Grand potential of free fermions on the quartz net at T = 1/2

The infinite quartz net has sites A, B and C in each cell (r₁,r₂,r₃). The bonds are A–B, A–B(−1,0,0), A–C(−1,0,−1), A–C(0,−1,−1), B–C, B–C(0,−1,0) and their translates, where a bare letter means cell 0. Spinless fermions hop with the one-particle matrix h, whose elements are −1 on every bond, with site energies 1 on A and −1 on B, C measured from the chemical potential. With Boltzmann's constant 1, bound W = −1/6 − T ln 2 − Ω, where Ω is the grand potential per site.

Bounds are rounded outwards (lower ones down, upper ones up), and the gaps between them come from the printed numbers.

Over h's eigenvalues ε, Ω = ⟨ε⟩/2 − T⟨ln 2cosh(ε/2T)⟩. So W is the mean of g(x) = (1/2) ln cosh(√x) over the spectrum of x = h². As a sum of T ln(1 + x/ν²) over Matsubara frequencies ν, g has derivatives of alternating sign. The largest absolute row sum of h is 5, so x ≤ 25.

Summing the squares in a row of hᵏ gives the diagonal of h²ᵏ.
At A, h²: 5×1² = 5; h⁴: 5² + 12×1² = 37; h⁶: 4×8² + 5² + 6×2² + 36×1² = 341; h⁸: 37² + 4×14² + 4×13² + 4×12² + 2×6² + 4×4² + 12×3² + 18×2² + 28×1² = 3749.
At B and C, h²: 5×1² = 5; h⁴: 5² + 2×2² + 12×1² = 45; h⁶: 2×10² + 9² + 2×8² + 2×3² + 6×2² + 34×1² = 485; h⁸: 45² + 2×24² + 2×17² + 4×14² + 2×13² + 4×12² + 2×6² + 8×4² + 12×3² + 30×2² + 28×1² = 5909.

For k = 0, 1, …, the moments mₖ = ⟨xᵏ⟩ begin 1, 5, 127/3, 437, 5189, 68445, 2928799/3, 44269387/3. The means of (25 − x)xᵏ begin 20, 248/3, 1864/3, 5736, 61280, 2204576/3.

A Gauss, Radau or Lobatto rule replaces the spectrum by a few weighted nodes with the same moments up to order K, fixing none, one or both ends of x's range as nodes. The others are the roots of a polynomial that is orthogonal under the weight which vanishes at those ends. The rule integrates a Hermite interpolant of g, whose remainder has one sign, so rules with a node at 0 give lower bounds and the others upper bounds.
K = 1: Lobatto gives (4/5) g(0) + (1/5) g(25), so W ≥ 0.430.
   Gauss gives g(5), so W ≤ 0.778.
K = 2: Radau gives (52/127) g(0) + (75/127) g(127/15), so W ≥ 0.655.
   Radau gives (300/313) g(62/15) + (13/313) g(25) ≈ 0.6503 + 0.0894, so W ≤ 0.740.
K = 3: Lobatto gives 0.36006 g(0) + 0.62907 g(233/31) + 0.010873 g(25) ≈ 0 + 0.646 + 0.023, so W ≥ 0.669.
   Gauss, from the roots of 3x² − 39x + 68, gives 0.6695 g((39 − √705)/6) + 0.3305 g((39 + √705)/6) ≈ 0.2684 + 0.4319, so W ≤ 0.701.
K = 4: Radau, from the roots of 221x² − 4188x + 16143, gives 0.2824 g(0) + 0.57875 g(5.3846) + 0.13886 g(13.566) ≈ 0 + 0.4737 + 0.2076, so W ≥ 0.681.
   Radau, from the roots of 1573x² − 17819x + 24784, gives 0.5898 g(1.624) + 0.4061 g(9.704) + 0.004053 g(25) ≈ 0.194 + 0.492 + 0.009, so W ≤ 0.695.
K = 5: Lobatto, from the roots of 12392x² − 211197x + 727539, gives 0.2634 g(0) + 0.5418726 g(4.792473) + 0.1932900 g(12.25054) + 0.00140732 g(25) ≈ 0 + 0.4087054 + 0.2713638 + 0.0030306, so W ≥ 0.6830.
   Gauss, from the roots of 6838x³ − 159315x² + 886017x − 673956, gives 0.4414 g(0.9010) + 0.4858 g(7.196) + 0.072774 g(15.201) ≈ 0.0873 + 0.4844 + 0.1167, so W ≤ 0.6884.
K = 6: Radau, from the roots of 336978x³ − 9654920x² + 77846367x − 164975001, gives 0.2255 g(0) + 0.39989 g(3.3448) + 0.332579 g(8.94658) + 0.041993 g(16.360) ≈ 0 + 0.232175 + 0.382542 + 0.070378, so W ≥ 0.6850.
   Radau, from the roots of 3593543x³ − 77304520x² + 392903402x − 253035106, gives 0.4086 g(0.7511) + 0.4896 g(6.637) + 0.1013 g(14.12) + 0.0005345 g(25) ≈ 0.0687 + 0.4624 + 0.1552 + 0.0012, so W ≤ 0.6875.

Gaps are relative to the last row's midpoint, W ≈ 0.686, and some odd K are skipped.
K | W ≥ | W ≤ | gap/W
6 | 0.6850 | 0.6875 | 0.36%
7 | 0.6854 | 0.6866 | 0.17%
8 | 0.68592 | 0.68637 | 0.066%
10 | 0.686091 | 0.686185 | 0.014%
12 | 0.686120 | 0.686141 | 0.0031%
14 | 0.6861265 | 0.6861310 | 0.00066%
These rules and 14 exact moments took 0.3 s. The high-temperature series begins 5/4 − 127/72 + 437/90 − 88213/5040 ≈ −13.16, with growing terms. At K = 8, knowing only x ≤ 50 gives W ≤ 0.68644, and having no ceiling W ≤ 0.68651, which multiply the gap by 1.2 and 1.3.

The derivatives of ½√x tanh(√x/2T) and of √x alternate too. At K = 14, the first gives the energy −1.099019 ≤ ⟨H − μN⟩ ≤ −1.098973 per site, hence for the entropy s = (⟨H − μN⟩ − Ω)/T, 0.20069 ≤ s ≤ 0.20080. The second gives −1.153 ≤ Ω ≤ −1.140 at T = 0.